The dipole moment μ_z of GeH₃⁻ from energy bounds alone

GeH₃⁻ has three equal bonds from Ge, spaced evenly about the z axis at the polar angle ∠HGez, one of them in the yz plane. It has Ge–H = 1.63 Å and ∠HGez = 56°. Ĥ is the Coulomb Hamiltonian of 8 electrons (28 more are frozen) in 7 orbitals: 7a₁² 5e⁴ 8a₁² of Hartree–Fock (RHF) in aug-cc-pVDZ, and the 3 virtual combinations closest to the STO-3G space. Its rounded integrals define a finite-basis problem, not the continuum one. Energies are in mEh, with totals counted from E(RHF) = −2077.050 Eh. The Fock levels are 7a₁ −461 (61% on Ge), 5e −205 (65% on H), 8a₁ −82 (83% on Ge), 6e 573 (66% on Ge) and 9a₁ 721 (55% on Ge). Percentages are uncertified weights of orbitals on sets of like atoms and, below, of vectors in excitations i → a of the RHF determinant (only the largest are listed).

ψ is the lowest of 260 ¹A′ states (in Cs), and A is the dipole moment μ_z, Σqz over all charges q, about the centre of nuclear charge (in D). Operators are projected on these states. Enclose ⟨A⟩ in ψ from the concavity of the lowest energy of Ĥ + λA, using a sharp floor under the second level and these trial states, found anew at each λ in fixed orbitals: Ritz vectors in the Hartree–Fock determinant's Krylov spaces. Bounds are rounded outwards. Widths are taken from the printed bounds; other table entries, intermediate steps and diagnostics use unrounded values.

As exceptions, the worked example's bounds on ⟨A⟩, its δ, each λ* and ratios quoted in the text come from the printed numbers. The Ritz bound U is rounded up, and Temple's L down.

Shell by shell, RHF gives 10.464 (frozen electrons) − 2×1.916 (7a₁) − 4×2.799 (5e) + 2×2.003 (8a₁) ≈ −0.56. A's spectrum lies between A₋ = −20.3 and A₊ = 16. With ψ as a trial state, the lowest ¹A′ level of Ĥ + λ(A + 0.6) obeys E₀(λ) ≤ E₀(0) + λ(⟨A⟩ + 0.6). So ⟨A⟩ is enclosed by a Ritz bound U ≥ E₀(0) and Temple's L = E − σ²/(β − E) ≤ E₀(±λ), where E and σ are a trial state's mean energy and spread. β is the second level (at λ = 0, 87% 8a₁ → 6e) rounded down, and is proved by an untimed Cholesky factorization after lifting the lowest state. λ is in mEh per D.

Krylov 4 (4 functions) has U = −40.330. At λ = 2, L = −40.1413 − 11.146²/(363 + 40.1413) ≈ −40.450, so ⟨A⟩ ≥ −0.6 + (−40.450 + 40.330)/2 ≈ −0.66. At λ = −2, L = −40.7755 − 11.984²/(370 + 40.7755) ≈ −41.126, so ⟨A⟩ ≤ −0.6 + (−40.330 + 41.126)/2 ≈ −0.20.
λ | E | σ | β | L | ⟨A⟩
−10 | −45.140 | 16.9 | 378 | −45.817 | ≤ −0.05
−5 | −41.926 | 13.5 | 374 | −42.368 | ≤ −0.19
−2 | −40.775 | 12.0 | 370 | −41.126 | ≤ −0.20
−1 | −40.521 | 11.6 | 368 | −40.852 | ≤ −0.07
−0.5 | −40.418 | 11.5 | 367 | −40.741 | ≤ 0.23
0 | −40.330 | 11.3 | 367 | −40.647 | –
0.5 | −40.259 | 11.2 | 366 | −40.571 | ≥ −1.09
1 | −40.204 | 11.2 | 365 | −40.513 | ≥ −0.79
2 | −40.141 | 11.1 | 363 | −40.450 | ≥ −0.66
5 | −40.337 | 11.8 | 357 | −40.689 | ≥ −0.68
10 | −41.953 | 15.2 | 346 | −42.547 | ≥ −0.83

Summed over excited states, the uncertified curvature −E₀″(0) is χ = 2×4.38²/590 (63% 5e → 6e) + … ≈ 0.0663. If the uncertainty δ = U − L(0) = 0.317 and χ stayed constant, ±λ would give a width of 2δ/λ + χλ, which is least, 0.41, at λ* = √(0.634/0.0663) ≈ 3.1. Of the actual 0.46, rounding aside, about 49% comes from the errors of L, 29% from curvature and the rest from the error of U. Upper bounds E cannot replace L: doing so at λ = ±0.1 would claim [−0.4447, −0.4383], and miss the true −0.4368.

For each trial space, trying round λ in a range set by λ*, the excitation gap and A's spread, and with the width in units of 0.120, the distance from RHF's −0.557 to the uncertified true −0.437:
trial | dimension | ms each | δ | λ* | best λ tried | lower | upper | width
RHF | 1 | <0.1 | 120 | 60 | 20, −50 | −10 | 7 | 140
Krylov 2 | 2 | 0.4 | 10 | 17 | ±20 | −1.9 | 1.0 | 24
Krylov 4 | 4 | 0.7 | 0.32 | 3.1 | ±2 | −0.66 | −0.20 | 3.8
Krylov 6 | 6 | 0.9 | 0.025 | 0.87 | ±1 | −0.50 | −0.37 | 1.1
Krylov 8 | 8 | 1 | 0.00092 | 0.17 | ±0.2 | −0.449 | −0.425 | 0.20

From Krylov 4 to Krylov 8, δ shrinks 350-fold and the width 19-fold. The RHF value, −0.5575, is first excluded by Krylov 6, and Krylov 8 proves that correlation in this space raises ⟨A⟩ by 0.108 to 0.133 D. ⟨A⟩ is negative, as Krylov 4 is the first to prove. Of the uncertified shift, 0.120, changes of occupation (chiefly 7a₁ −0.010, 5e −0.048, 8a₁ −0.016, 6e +0.053 and 9a₁ +0.022) supply 0.019. The other 0.101 is off-diagonal, A_pq times the density matrix, with its largest terms from 5e–6e (4×2.14×0.0124 ≈ 0.11), 8a₁–9a₁ (2×1.60×(−0.0112) ≈ −0.036) and 7a₁–8a₁ (2×3.20×0.00457 ≈ 0.029).

Varying ∠HGez, with new orbitals but λ kept near its best value above, Krylov 8 gives:
∠HGez | RHF value | β − U | δ | λ | lower | upper
56° | −0.56 | 407 | 0.00092 | ±0.2 | −0.449 | −0.425
65° | 0.21 | 406 | 0.0015 | ±0.2 | 0.262 | 0.285
75° | 0.66 | 310 | 0.0045 | ±1 | 0.667 | 0.692
85° | 0.36 | 222 | 0.012 | ±1 | 0.376 | 0.431

So ⟨A⟩ is higher at 75° than at any other value shown, and it has opposite signs at 56° and 65°.